A ladder of bounds on the lowest ¹Σ⁺, ³Σ⁺ and ³Π levels of LiHeH₂⁵⁺ (line, R = 2.5 bohr)

Two electrons move in the continuum around fixed nuclei: H(1), Li, He and H(2) lie on a line in that order, with spacing R, where R = 2.5. In atomic units Ĥ = h₁ + h₂ + 1/r₁₂, with h = −∇²/2 − 1/r_H(1) − 3/r_Li − 2/r_He − 1/r_H(2). Energies omit the nuclear repulsion, 2/2.5 + 3/2.5 + 6/2.5 + 2/5 + 3/5 + 1/7.5 ≈ 5.533. The point group is C∞v, of whose rotations about the z axis only multiples of 45° are used to sort the states. In each of the sectors ¹Σ⁺ (totally symmetric), ³Σ⁺ and ³Π (transforming like x), the levels are E₀ ≤ E₁ ≤ …, with each multiplet counted once. Enclose E₀.

Bounds are rounded outwards (lower ones and ρ down, upper ones up). Percentage gaps come from the printed numbers.

The simplest bound unites the centres. With the hydrogen-like g_A = −∇²/2 − 7/r_A, h = (1/7)g_H(1) + (3/7)g_Li + (2/7)g_He + (1/7)g_H(2), so dropping the repulsion and filling each g's shells gives at least −49 for singlets (1s²) and −30.625 for triplets (1s 2s). The states of h below −1.21 are counted by the eigenvalues above 1 of its Birman–Schwinger kernel. Expanding that in 2024 Sturmians, with a bound on the rest, shows that eigenvalue number 24 is at most 0.982, so there are only 23: 9×σ + 5×π + 2×δ. Gaussian orbitals |i⟩ approximate those, and 5×σ + 2×π more allow for correlation. Bounds on their residuals prove h ≥ Σ eᵢ|i⟩⟨i| − 1.21(1 − P), where P projects on all 32. These are the main ones used below, with their radius about the centre of charge, their mean inverse distance from each kind of centre (which shows where they sit) and their e:

orbital | √⟨r²⟩ | ⟨1/r_H(1)⟩ | ⟨1/r_Li⟩ | ⟨1/r_He⟩ | ⟨1/r_H(2)⟩ | e
1σ | 1.21 | 0.40 | 3.00 | 0.40 | 0.20 | −5.907
2σ | 1.58 | 0.21 | 0.43 | 1.97 | 0.39 | −3.822
3σ | 2.03 | 0.47 | 0.76 | 0.59 | 0.25 | −2.571
1π | 1.85 | 0.33 | 0.77 | 0.43 | 0.21 | −2.449
4σ | 2.5 | 0.59 | 0.77 | 0.40 | 0.21 | −2.437
5σ | 3.4 | 0.18 | 0.28 | 0.58 | 0.88 | −2.074
2π | 2.4 | 0.26 | 0.46 | 0.59 | 0.31 | −1.949
3π | 3.4 | 0.38 | 0.41 | 0.32 | 0.23 | −1.510
4π | 3.4 | 0.24 | 0.39 | 0.34 | 0.27 | −1.379

¹Σ⁺ has 14·15/2 (σ⊗σ) + 7·8/2 (π⊗π) + 2·3/2 (δ⊗δ) = 136 configurations. ³Σ⁺ has 14·13/2 (σ⊗σ) + 7·6/2 (π⊗π) + 2·1/2 (δ⊗δ) = 113 configurations. ³Π has 14·7 (σ⊗π) + 7·2 (π⊗δ) = 112 configurations. Without repulsion a configuration has its bare energy, the sum of its e. A state with an electron outside P is only known to lie above −5.907 − 1.21 = −7.117, a ceiling on every bound from these orbitals. Bazley's projection restores part of the repulsion: by Cauchy–Schwarz, 1/r₁₂ is at least the operator that is (Q r₁₂ Q)⁻¹ on a set Q of configurations and 0 elsewhere, so that replacement lowers every level.

Alone in Q, a configuration is lifted by 1/⟨r₁₂⟩, which is less than its true ⟨1/r₁₂⟩, while the others stay at their bare energies. The lowest few are:

sector | configuration | bare | ⟨r₁₂⟩ | bare + 1/⟨r₁₂⟩ | ⟨1/r₁₂⟩
¹Σ⁺ | (1σ)² | −5.907 − 5.907 = −11.814 | 0.7300 | −10.44 | 1.87
¹Σ⁺ | 1σ 2σ | −5.907 − 3.822 = −9.729 | 2.517 | −9.33 | 0.436
¹Σ⁺ | 1σ 3σ | −5.907 − 2.571 = −8.478 | 1.762 | −7.91 | 0.785
¹Σ⁺ | 1σ 4σ | −5.907 − 2.437 = −8.344 | 2.019 | −7.85 | 0.712
³Σ⁺ | 1σ 2σ | −5.907 − 3.822 = −9.729 | 2.527 | −9.33 | 0.424
³Σ⁺ | 1σ 3σ | −5.907 − 2.571 = −8.478 | 1.855 | −7.94 | 0.673
³Σ⁺ | 1σ 4σ | −5.907 − 2.437 = −8.344 | 2.049 | −7.86 | 0.576
³Σ⁺ | 1σ 5σ | −5.907 − 2.074 = −7.981 | 4.206 | −7.74 | 0.272
³Π | 1σ 1π | −5.907 − 2.449 = −8.356 | 1.742 | −7.78 | 0.693
³Π | 1σ 2π | −5.907 − 1.949 = −7.856 | 2.747 | −7.49 | 0.437
³Π | 1σ 3π | −5.907 − 1.510 = −7.417 | 3.088 | −7.09 | 0.401
³Π | 1σ 4π | −5.907 − 1.379 = −7.286 | 3.422 | −6.99 | 0.368

With Q made of all configurations of the lowest orbitals (33 s in all), each sector's first two levels are bounded as follows:

orbitals | size of Q in ¹Σ⁺ | E₀ ≥ | E₁ ≥ | size of Q in ³Σ⁺ | E₀ ≥ | E₁ ≥ | size of Q in ³Π | E₀ ≥ | E₁ ≥
1 | 1 | −10.445 | −9.729 | 0 | −9.729 | −8.478 | 0 | −8.356 | −7.856
2 | 3 | −10.442 | −9.329 | 1 | −9.334 | −8.478 | 0 | −8.356 | −7.856
3 | 6 | −10.439 | −9.321 | 3 | −9.326 | −8.344 | 0 | −8.356 | −7.856
5 | 7 | −10.436 | −9.321 | 3 | −9.326 | −8.344 | 3 | −7.856 | −7.782
7 | 16 | −10.400 | −9.317 | 10 | −9.324 | −7.924 | 5 | −7.856 | −7.779
11 | 31 | −10.388 | −9.313 | 22 | −9.320 | −7.914 | 14 | −7.781 | −7.457
23 | 63 | −10.378 | −9.313 | 47 | −9.319 | −7.907 | 55 | −7.767 | −7.444
26 | 96 | −10.363 | −9.309 | 77 | −9.317 | −7.898 | 70 | −7.767 | −7.444
32 | 136 | −10.246 | −9.307 | 113 | −9.315 | −7.890 | 112 | −7.752 | −7.431

For a normalized ψ of K symmetrized correlated Gaussians, λ = ⟨Ĥ⟩ is an upper bound and r = (Ĥ − λ)ψ is the residual. If λ < ρ ≤ E₁, then (Ĥ − E₀)(Ĥ − ρ) ≥ 0, which gives Temple's E₀ ≥ λ − ‖r‖²/(ρ − λ). Even with half its kinetic energy, h is certified to stay above −12.8. So with T the electrons' kinetic energy and any s > 0, Ĥ + c ≥ (T + s)/2 for c = 25.6 + s/2. Dividing the product by Ĥ + c discounts the residual's short wavelengths, and gives the weighted bound E₀ ≥ λ − μ(ρ + c)/(ρ − λ) for a certified μ ≥ 2⟨r|(T + s)⁻¹|r⟩. Both norms are rounded up far enough to cover the rounding of λ.

¹Σ⁺ has ρ = −9.307, s = 5 and c = 28.1:

K | λ | ‖r‖² | μ | Temple's bound | weighted bound | seconds
4 | −10.038 | 23.0 | 0.108 | −41.6 | −12.815 | 0.1
8 | −10.078 | 12.3 | 0.0176 | −26.1 | −10.507 | 0.3
16 | −10.086 | 6.18 | 0.00542 | −18.02 | −10.217 | 0.7
32 | −10.0891 | 3.35 | 0.000804 | −14.38 | −10.1085 | 1.4
64 | −10.08950 | 1.18 | 6.45×10⁻⁵ | −11.60 | −10.09105 | 3.6
128 | −10.089528 | 0.485 | 5.03×10⁻⁶ | −10.710 | −10.089649 | 11
256 | −10.0895297 | 0.299 | 5.30×10⁻⁷ | −10.472 | −10.0895425 | 46

In the last row ρ − λ = 0.7825297, so the weighted bound subtracts 5.30×10⁻⁷·18.793/0.7825297 ≤ 0.0000128.

³Σ⁺ has ρ = −7.89, s = 10 and c = 30.6:

K | λ | ‖r‖² | μ | Temple's bound | weighted bound | seconds
4 | −9.191 | 21.1 | 0.173 | −25.5 | −12.211 | 0.1
8 | −9.280 | 13.4 | 0.0388 | −18.93 | −9.914 | 0.3
16 | −9.300 | 6.55 | 0.00711 | −13.95 | −9.415 | 0.7
32 | −9.3035 | 3.08 | 0.00108 | −11.49 | −9.3209 | 1.5
64 | −9.30403 | 1.38 | 0.000115 | −10.280 | −9.30588 | 4.0
128 | −9.304077 | 0.486 | 1.02×10⁻⁵ | −9.648 | −9.304241 | 12
256 | −9.3040811 | 0.262 | 1.13×10⁻⁶ | −9.490 | −9.3040993 | 44

In the last row ρ − λ = 1.4140811, so the weighted bound subtracts 1.13×10⁻⁶·22.71/1.4140811 ≤ 0.0000182.

³Π has ρ = −7.431, s = 10 and c = 30.6 (its Gaussians also reach ³Φ, which Bazley's bound puts above −7.117):

K | λ | ‖r‖² | μ | Temple's bound | weighted bound | seconds
4 | −7.647 | 16.5 | 0.0853 | −84.1 | −16.797 | 0.4
8 | −7.709 | 10.2 | 0.0310 | −44.4 | −10.293 | 0.8
16 | −7.730 | 5.55 | 0.00759 | −26.3 | −8.319 | 1.5
32 | −7.735 | 2.56 | 0.00144 | −16.16 | −7.845 | 3.3
64 | −7.7358 | 1.47 | 0.000291 | −12.56 | −7.7580 | 8.3
128 | −7.73598 | 0.547 | 5.27×10⁻⁵ | −9.53 | −7.73999 | 23
256 | −7.73600 | 0.469 | 1.70×10⁻⁵ | −9.28 | −7.73730 | 78

In the last row ρ − λ = 0.30500, so the weighted bound subtracts 1.70×10⁻⁵·23.169/0.30500 ≤ 0.00130.

Here are the lower bounds together. In brackets is each one's gap to the best upper bound, relative to the ionization energy (the ion's ground energy, from a separate trial function, less this level's upper bound: −5.902 + 10.089 = 4.187 for ¹Σ⁺, −5.902 + 9.304 = 3.402 for ³Σ⁺, −5.902 + 7.736 = 1.834 for ³Π).

method | ¹Σ⁺ | ³Σ⁺ | ³Π
united centres | −49 (929%) | −30.625 (627%) | −30.625 (1248%)
bare | −11.814 (41%) | −9.729 (12%) | −8.356 (34%)
Bazley, one configuration | −10.445 (8.5%) | −9.334 (0.88%) | −7.856 (6.5%)
Bazley, 32 orbitals | −10.246 (3.7%) | −9.315 (0.32%) | −7.752 (0.87%)
Temple | −10.472 (9.1%) | −9.490 (5.5%) | −9.28 (84%)
weighted | −10.0895425 (0.00031%) | −9.3040993 (0.00053%) | −7.73730 (0.071%)
E₀ ∈ | [−10.0895425, −10.0895297] | [−9.3040993, −9.3040811] | [−7.73730, −7.73600]

³Σ⁺ − ¹Σ⁺ is in [0.7854304, 0.7854614], and the first row whose bound on ³Σ⁺ proves that order is "bare". ³Π − ¹Σ⁺ is in [2.3522297, 2.3535425], and the first row whose bound on ³Π proves that order is "bare". Adding at least 5.533 for the centres puts ¹Σ⁺ above −4.557, at least 2.665 above separated ground-state Li⁺ + He²⁺ + H⁺ + H⁺ (at most −(3 − 5/16)² ≤ −7.222, by a screened 1s² trial function). Adding at least 5.533 for the centres puts ³Σ⁺ above −3.772, at least 2.728 above separated ground-state Li²⁺ + He⁺ + H⁺ + H⁺ (−9/2 − 2 = −6.5). The lowest triplet is ³Σ⁺, as the same methods give ³Π ≥ −7.73730 and at least −7.117 in every other sector. The last trial functions have these means, which are not bounds (Σ runs over the electrons, and equivalent centres are averaged):

state | kinetic energy | r₁₂ | 1/r₁₂ | Σ1/r_H(1) | Σ1/r_Li | Σ1/r_He | Σ1/r_H(2)
¹Σ⁺ | 7.231 | 0.878 | 1.553 | 0.793 | 5.346 | 0.820 | 0.403
³Σ⁺ | 6.518 | 2.59 | 0.410 | 0.603 | 3.414 | 2.396 | 0.594
³Π | 5.286 | 2.27 | 0.530 | 0.677 | 3.541 | 0.901 | 0.452